Stretching zero-point energy of fluoro(fluoromethyl)silane

Consider the 7 bonds of fluoro(fluoromethyl)silane (SMILES FC[SiH2]F), with the dihedral F–Si–C–F near 180°, leaving out all other motion: 1 is Si–F (1.632 Å, a = 1.75 Å⁻¹); 2 is C–Si (1.897 Å, a = 1.51 Å⁻¹); 3 is C–F (1.394 Å, a = 1.97 Å⁻¹); 4 and 5 are Si–H (1.485 Å, a = 1.46 Å⁻¹); 6 and 7 are C–H (1.105 Å, a = 1.96 Å⁻¹). With Δrᵢ a bond's extension and aᵢ its Morse parameter, let xᵢ = aᵢΔrᵢ ∈ ℝ, pᵢ = −i∂/∂xᵢ and yᵢ = 1 − exp(−xᵢ). Wilson's kinetic matrix and B3LYP/def2-SVP force constants, rounded and without couplings under 0.4%, give symmetric matrices g and f. In cm⁻¹, H = p·gp + y·fy, with

p·gp = 4.56p₁² + 4.58p₂² + 8.9p₃² + 36.9(p₄² + p₅²) + 69.7(p₆² + p₇²) − 0.98p₁p₂ − 0.99(p₁p₄ + p₁p₅) − 2.4p₂p₃ − 0.91(p₂p₄ + p₂p₅) − 3.1(p₂p₆ + p₂p₇) − 3.6(p₃p₆ + p₃p₇) − 0.93p₄p₅ − 3.2p₆p₇,
y·fy = 43600y₁² + 30800y₂² + 36000y₃² + 34800(y₄² + y₅²) + 33800(y₆² + y₇²) + 1200(y₁y₂ + y₁y₄ + y₁y₅) + 950y₁y₃ + 4100y₂y₃ + 460(y₂y₄ + y₂y₅) + 510(y₂y₆ + y₂y₇) + 600(y₃y₄ + y₃y₅) + 2700(y₃y₆ + y₃y₇) + 590y₄y₅ + 470y₆y₇.

Bound its lowest eigenvalue E. All claims are about this model, not about experiment.

Bounds, including any figure marked "at least", are rounded outwards (lower ones down, upper ones up); within lower bounds, ε and d·η/2 are rounded up, and the bonds' energies down. The percentages below come from the printed numbers.

Uncoupled, each bond would be a Morse oscillator with energy √(gᵢᵢfᵢᵢ) − gᵢᵢ/4, in all 444.748 + 374.440 + 563.814 + 2·1123.965 + 2·1517.456 = 6665.844. Since |2gᵢⱼpᵢpⱼ| ≤ ε(gᵢᵢpᵢ² + gⱼⱼpⱼ²) for ε = |gᵢⱼ|/√(gᵢᵢgⱼⱼ), and likewise for f, paying for the cross terms leaves the shares (0.814, 0.46, 0.666, 0.913, 0.913, 0.817, 0.817) of the gᵢᵢ and (0.939, 0.889, 0.83, 0.958, 0.958, 0.946, 0.946) of the fᵢᵢ. So E ≥ 388.89 + 239.65 + 419.36 + 2·1051.37 + 2·1335.13 = 5820.9, and with one quantum in bond 2 the next level is at least 6297.05.

Completing a square with any vector field F(x) gives p·gp ≥ div F − F·g⁻¹F. Take F = N(y − η) for a matrix N with diagonal d, so that div F = Σdᵢ(1 − yᵢ), and put η = f⁻¹d/2. What remains is a quadratic form, and

E ≥ tr N − d·η/2 whenever f − Nᵀg⁻¹N ⪰ 0.

For N = diag(404.1, 239.9, 492.3, 1109.8, 1109.8, 1454.2, 1454.2) that matrix has the pivots 7210, 16800, 7000, 1150, 1010, 1950, 4.29, and E ≥ 6264.3 − 50.52. The choice N = √(gf) makes the matrix vanish. Its trace is half the sum of the harmonic frequencies 715.1, 896.9, 1129.0, 2261.1, 2270.9, 3041.4, 3094.0, which before their rounding is at least 6704.237. It has d = (444.46, 367.32, 559.20, 1132.93, 1132.93, 1533.70, 1533.70) and η = (0.00453, 0.00490, 0.00549, 0.0160, 0.0160, 0.0223, 0.0223), whose unrounded values give d·η/2 ≤ 55.718.

From above, take the product of exp(−bᵢ(1 − mᵢ)xᵢ + bᵢyᵢ), with b = (97.78, 82.01, 63.6, 30.71, 30.71, 22.02, 22.02) and means ⟨y⟩ = m = (0.00454, 0.00503, 0.00558, 0.016, 0.016, 0.0223, 0.0223). Its energy is 3305.86 (kinetic) + 3306.00 (variances) + 55.93 (m·fm). Ritz's method multiplies it by polynomials in y. Each distance below is to the best opposite bound, 6648.519 or 6648.582, relative to the anharmonic correction 55.718.

method | bound | distance | time
N diagonal | ≥ 6213.78 | 780% | 40 ms
N on bonds that meet (31 entries) | ≥ 6643.5 | 9.1% | 50 ms
N full (49 entries) | ≥ 6648.519 | 0.11% | 30 ms
degree 0 (1 function) | ≤ 6667.8 | 35% | 60 ms
degree 2 (36 functions) | ≤ 6649.10 | 1.0% | 60 ms
degree 4 (330 functions) | ≤ 6648.595 | 0.14% | 90 ms
degree 6 (1716 functions) | ≤ 6648.582 | 0.11% | 100 ms

Temple's inequality cannot start, since 6297.05 is 352 below the trial energy. So 6648.519 ≤ E ≤ 6648.582 for fluoro(fluoromethyl)silane, and the uncoupled value is too high by at least 17.

Forcing some entries of N to zero, and maximizing its trace again, shows what the 5 kinds of pair with the largest |NᵢⱼNⱼᵢ| are worth; the loss is the fall in the lower bound. Couplings are relative to the geometric mean of the diagonal, and the correlation of the y's is the Ritz state's.

pairs | bonds | in g | in f | correlation | loss
(2,3) | C–Si, C–F | −0.188 | 0.062 | −0.126 | 64
(2,6) (2,7) | C–Si, C–H | −0.087 | 0.008 | −0.037 | 87
(1,2) | Si–F, C–Si | −0.107 | 0.016 | −0.062 | 36
(3,6) (3,7) | C–F, C–H | −0.072 | 0.039 | −0.049 | 46
(6,7) | C–H, C–H | −0.023 | 0.007 | −0.014 | 25

For other masses, recalculate the full N, and the Ritz value at degree 6 with b and m adapted to the new g. A deuteron on bond 4 makes g₄₄ = 19.09 and 6334.310 ≤ E ≤ 6334.373. A deuteron on bond 6 makes g₆₆ = 37.6 and 6246.392 ≤ E ≤ 6246.462. In this model deuterium therefore prefers bond 6 (C–H), by at least 87 cm⁻¹.

Gaps and ratios use the printed bounds unless stated. Intermediate decimals and uncertified values are each rounded from full precision. The final lower bound is that of the full N, kept to eight decimals.